How many s, p, d, f and g electrons does Md²⁸⁺ have?

The mendelevium ion Md²⁸⁺ has 73 electrons and a fixed nucleus, with H = Σᵢ(−½∇ᵢ² − 101/rᵢ) + W (continuum, nonrelativistic, atomic units), where W sums 1/rᵢⱼ over 2628 pairs. Let n count the electrons with orbital angular momentum l. Bound ⟨n⟩ in an exact ground state, of energy E.

Bounds are rounded outwards (lower ones down, upper ones up). The gap and percentages come from the printed numbers.

The Hartree–Fock determinant [Xe] 4f¹⁴ 5d⁵ ⁶S gives E ≤ −31717. So for any number t, a lower bound L on H + tn gives, in the ground state, t⟨n⟩ ≥ L − E ≥ L + 31717. Smearing the 73 electrons to Gaussians of width s lowers their repulsion, and their difference from a screening charge (charges q shaped like exp(−r²/a²)) has a positive Coulomb energy. Dropping that square gives Onsager's inequality W ≥ Σᵢu(rᵢ) − D, with u(r) = maxₛ[Σq erf(r/√(a² + s²))/r − 1/(√(2π)s)] and D = ΣΣqq′/√(π(a² + a′²)). That leaves independent electrons, whose lowest levels we add up. At t = 0, (q, a) = (3.2, 0.019), (13.1, 0.068), (32.3, 0.2), (24.2, 0.46) gives D ≤ 10038.94 (the unrounded sum of self-energies near 215, 1007, 2081, 508 and cross terms near 670, 581, 190, 2260, 769, 1758). At a few radii, with one term for each Gaussian and the smeared electron's self-energy last, adding the terms as rounded:

r | best s | u(r) | screened charge 101 − ru
0.01 | 0.011 | 154 + 213 + 182 + 59 − 36 = 572 | 95.3
0.02 | 0.013 | 125 + 208 + 181 + 59 − 31 = 542 | 90.2
0.05 | 0.022 | 63.0 + 177.5 + 177.5 + 59.1 − 18.1 = 459.0 | 78.1
0.1 | 0.034 | 32.0 + 122.8 + 166.1 + 58.3 − 11.7 = 367.5 | 64.3
0.2 | 0.059 | 16.0 + 65.4 + 133.2 + 55.4 − 6.8 = 263.2 | 48.4
0.5 | 0.15 | 6.40 + 26.20 + 64.30 + 41.44 − 2.66 = 135.68 | 33.2
1 | 0.36 | 3.20 + 13.10 + 32.28 + 23.83 − 1.11 = 71.30 | 29.7

Lower bounds on the filled levels of −½∇² − 101/r + u are 1s² −4544.10, 2s² −833.49, 2p⁶ −811.92, 3s² −240.47, 3p⁶ −229.28, 3d¹⁰ −207.80, 4s² −85.35, 4p⁶ −79.89, 4d¹⁰ −69.51, 4f¹⁴ −55.03, 5s² −39.02, 5p⁶ −36.57, 5d⁵ −32.07, so E ≥ −22134.69 − 10038.94 ≥ −32174. That gap, 457 or 1.4% of the upper bound's size, gets divided by t, so t can't be small, while a large t distorts the atom.

The term tn shifts every level of one l by t, so t > 0 bounds the count from below and t < 0 from above. Each time the screening is refitted and the levels are refilled. An l that the determinant leaves empty is only lowered. The table has the best t of a round series, and, if that gives information, a smaller and a larger one.

l | t | L | count
s | 100 | −31453 | ≥ 2.6
s | 200 | −30853 | ≥ 4.3
s | 500 | −29622 | ≥ 4.1
s | −30 | −32546 | ≤ 27.7
s | −70 | −33375 | ≤ 23.7
s | −150 | −36245 | ≤ 30.2
p | 100 | −30609 | ≥ 11.0
p | 200 | −29409 | ≥ 11.5
p | 500 | −27516 | ≥ 8.4
p | −30 | −33002 | ≤ 42.9
p | −70 | −34390 | ≤ 38.2
p | −150 | −38465 | ≤ 45.0
d | 20 | −31745 | ≥ −1.4 (no information)
d | 50 | −31181 | ≥ 10.7
d | 100 | −30676 | ≥ 10.4
d | −20 | −32754 | ≤ 51.9
d | −50 | −33801 | ≤ 41.7
d | −100 | −36115 | ≤ 44.0
f | 20 | −31894 | ≥ −8.9 (no information)
f | 50 | −31670 | ≥ 0.9
f | 100 | −31670 | ≥ 0.4
f | −30 | −32867 | ≤ 38.4
f | −70 | −34069 | ≤ 33.6
f | −150 | −37571 | ≤ 39.1
g | −20 | −32238 | ≤ 26.1
g | −50 | −32693 | ≤ 19.6
g | −100 | −34259 | ≤ 25.5

With the s levels raised by 200, (q, a) = (3.1, 0.019), (12.3, 0.065), (31, 0.19), (26.3, 0.46) gives D ≤ 9927.82 and, per electron, the lower bounds 1s² −4345.92, 2p⁶ −813.55, 2s² −635.27, 3p⁶ −231.27, 3d¹⁰ −209.84, 4p⁶ −81.41, 4d¹⁰ −71.06, 4f¹⁴ −56.69, 3s² −42.45, 5p⁶ −37.18, 5d⁹ −32.65, so H + tn ≥ −20924.25 − 9927.82 ≥ −30853. Compared with t = 0, the filling has 4 more in 5d, with 2 fewer in 4s and 2 fewer in 5s. Hence the s count is ≥ (−30853 + 31717)/200 ≥ 4.3.

With the p levels lowered by 70, (q, a) = (4.1, 0.022), (16.9, 0.08), (31.5, 0.25), (19.9, 1.1) gives D ≤ 8322.39 and, per electron, the lower bounds 1s² −4575.95, 2p⁶ −913.62, 2s² −865.63, 3p⁶ −330.77, 3s² −271.83, 3d¹⁰ −239.77, 4p⁶ −173.76, 5p⁶ −120.78, 4s² −109.06, 6p⁶ −98.38, 4d¹⁰ −93.95, 7p⁶ −87.59, 8p⁶ −81.98, 4f³ −81.18, so H + tn ≥ −26066.96 − 8322.39 ≥ −34390. Compared with t = 0, the filling has 6 more in 6p, 6 more in 7p and 6 more in 8p, with 11 fewer in 4f, 2 fewer in 5s and 5 fewer in 5d. Hence the p count is ≤ (−34390 + 31717)/(−70) ≤ 38.2.

With the f levels raised by 50, (q, a) = (2.9, 0.018), (12.9, 0.064), (20.5, 0.17), (36.3, 0.47) gives D ≤ 9045.01 and, per electron, the lower bounds 1s² −4562.99, 2s² −854.26, 2p⁶ −832.34, 3s² −260.68, 3p⁶ −249.73, 3d¹⁰ −228.82, 4s² −97.66, 4p⁶ −92.38, 4d¹⁰ −82.55, 5s² −43.52, 5p⁶ −41.01, 5d¹⁰ −36.40, 6s² −24.16, 5g⁷ −23.99, so H + tn ≥ −22624.93 − 9045.01 ≥ −31670. Compared with t = 0, the filling has 5 more in 5d, 7 more in 5g and 2 more in 6s, with 14 fewer in 4f. Hence the f count is ≥ (−31670 + 31717)/50 ≥ 0.9.

Taking the best rows, and that each count lies between 0 and 73:

l | determinant | certified
s | 2 + 2 + 2 + 2 + 2 | 4.3 to 23.7
p | 6 + 6 + 6 + 6 | 11.5 to 38.2
d | 10 + 10 + 5 | 10.7 to 41.7
f | 14 | 0.9 to 33.6
g | 0 | 0.0 to 19.6

The lower bounds account for 27.4 of the 73 electrons, or 38%. The table shows a positive mean count for s, p, d and f, and leaves that open for g.